The lowest band of a two-dimensional electron in a reversing magnetic field

H = −∂²/∂x² + (−i∂/∂y − A(x))² acts in the continuum plane. The field B = A′ is −1 for x < 0, 0 for 0 < x < 1.5 and 1 for x > 1.5, and A(0) = 0. Enclose E, the bottom of the spectrum.

Bounds are rounded outwards (lower ones down, upper ones up), and the least values of G and the parabolas' minima are rounded down. Gaps come from the printed numbers.

Here A = −x, 0 and x − 1.5 in turn. For ψ = e^(iky)f(x), the potential for f is (A − k)², with lowest level E(k). The commutator of the two velocities gives H ≥ B ≥ −1. Dropping the field altogether gives 0.

From above, take f = 35 + 4x − 4x² on −2.5 < x < 3.5, and 0 elsewhere.
x | ∫f² | ∫f′² | ∫Af² | ∫A²f²
−2.5 to 0 | 2875/2 | 1720/3 | 25625/24 | 199375/168
0 to 1.5 | 18393/10 | 24 | 0 | 0
1.5 to 3.5 | 4352/5 | 1664/3 | 7424/15 | 45056/105
The best k is ⟨A⟩ ≈ 0.3768, with energy 0.2778 + 0.3896 − 0.1420, so E ≤ 0.526.

At k = 0.3, for any continuous F, expanding ∫(f′ + Ff)² ≥ 0 bounds E(k) by the least of G = F′ − F² + (A − 0.3)².
x | F | G | least
below −1 | −0.14 + 0.8x | 0.8704 + 0.824x + 0.36x² | 0.398
−1 to −0.75 | −0.18 + 0.76x | 0.8176 + 0.8736x + 0.4224x² | 0.366
−0.75 to −0.5 | −0.21 + 0.72x | 0.7659 + 0.9024x + 0.4816x² | 0.360
−0.5 to −0.25 | −0.23 + 0.68x | 0.7171 + 0.9128x + 0.5376x² | 0.395
−0.25 to 0 | −0.27 + 0.52x | 0.5371 + 0.8808x + 0.7296x² | 0.362
0 to 0.25 | −0.27 + 0.36x | 0.3771 + 0.1944x − 0.1296x² | 0.377
0.25 to 0.5 | −0.26 + 0.32x | 0.3424 + 0.1664x − 0.1024x² | 0.377
0.5 to 0.75 | −0.24 + 0.28x | 0.3124 + 0.1344x − 0.0784x² | 0.360
0.75 to 1 | −0.24 + 0.28x | 0.3124 + 0.1344x − 0.0784x² | 0.368
1 to 1.25 | −0.28 + 0.32x | 0.3316 + 0.1792x − 0.1024x² | 0.395
1.25 to 1.5 | −0.28 + 0.32x | 0.3316 + 0.1792x − 0.1024x² | 0.370
1.5 to 1.75 | −0.52 + 0.48x | 3.4496 − 3.1008x + 0.7696x² | 0.380
1.75 to 2 | −0.66 + 0.56x | 3.3644 − 2.8608x + 0.6864x² | 0.388
2 to 2.25 | −0.66 + 0.56x | 3.3644 − 2.8608x + 0.6864x² | 0.383
2.25 to 2.5 | −0.57 + 0.52x | 3.4351 − 3.0072x + 0.7296x² | 0.362
above 2.5 | −1.52 + 0.9x | 1.8296 − 0.864x + 0.19x² | 0.857
So E(0.3) ≥ 0.360, against an uncertified estimate of 0.429.

Outside −2.5 ≤ k ≤ 2.5, |A − k| ≥ 2.5 for 0 ≤ x ≤ 1.5. Any zero of A − k then has 2.5 magnetic lengths of uniform field on each side. Cut out with Neumann ends, that oscillator starts above 0.98|B|, and the potential is higher everywhere else, so E(k) ≥ 0.98. In between, E(k) − k² is a minimum of functions linear in k, so it's concave and lies above its chords. Fine step potentials bound E(k) at each node:
k | E(k) ≥ | parabola below E back to the last node (rounded) | its minimum
−2.5 | 7.270 | – | –
−0.3 | 0.676 | k² − 0.1973k + 0.5268 | 0.676 at −0.3
0.2 | 0.429 | k² − 0.3940k + 0.4678 | 0.428 at 0.20
0.27 | 0.427 | k² − 0.4986k + 0.4887 | 0.426 at 0.249
0.4 | 0.441 | k² − 0.5623k + 0.5059 | 0.426 at 0.28
1 | 0.727 | k² − 0.9233k + 0.6503 | 0.437 at 0.46
1.7 | 0.974 | k² − 2.3471k + 2.0741 | 0.696 at 1.17
2.5 | 0.999 | k² − 4.1688k + 5.1709 | 0.826 at 2.08
The weakest stretch, 0.2 to 0.27, gives E ≥ 0.426.

Finite elements at k = 0.257 give E ≤ 0.427275. Adding nodes where the bound is weakest, with each E(k) bounded to five places:
nodes | weakest k | lower | gap/max abs(B) | seconds
2 | 0.63 | −2.6 | 3.0 | 0.9
4 | 1.66 | 0.29 | 0.14 | 2
7 | 0.27 | 0.4248 | 0.0025 | 2
9 | 0.26 | 0.427221 | 5.4e-5 | 3
With 9 nodes, the parabolas stay above the unrounded upper bound outside [0.25, 0.4], so any minimizing k lies there.

At k = 0.257, ⟨x⟩ ≈ 0.75, ⟨(A − k)²⟩ ≈ 0.162 and E″ ≈ 1.5, and the regions hold 0.2349, 0.5302 and 0.2349 of the state (uncertified). The band dips at least 0.572 below the bulk Landau level 1.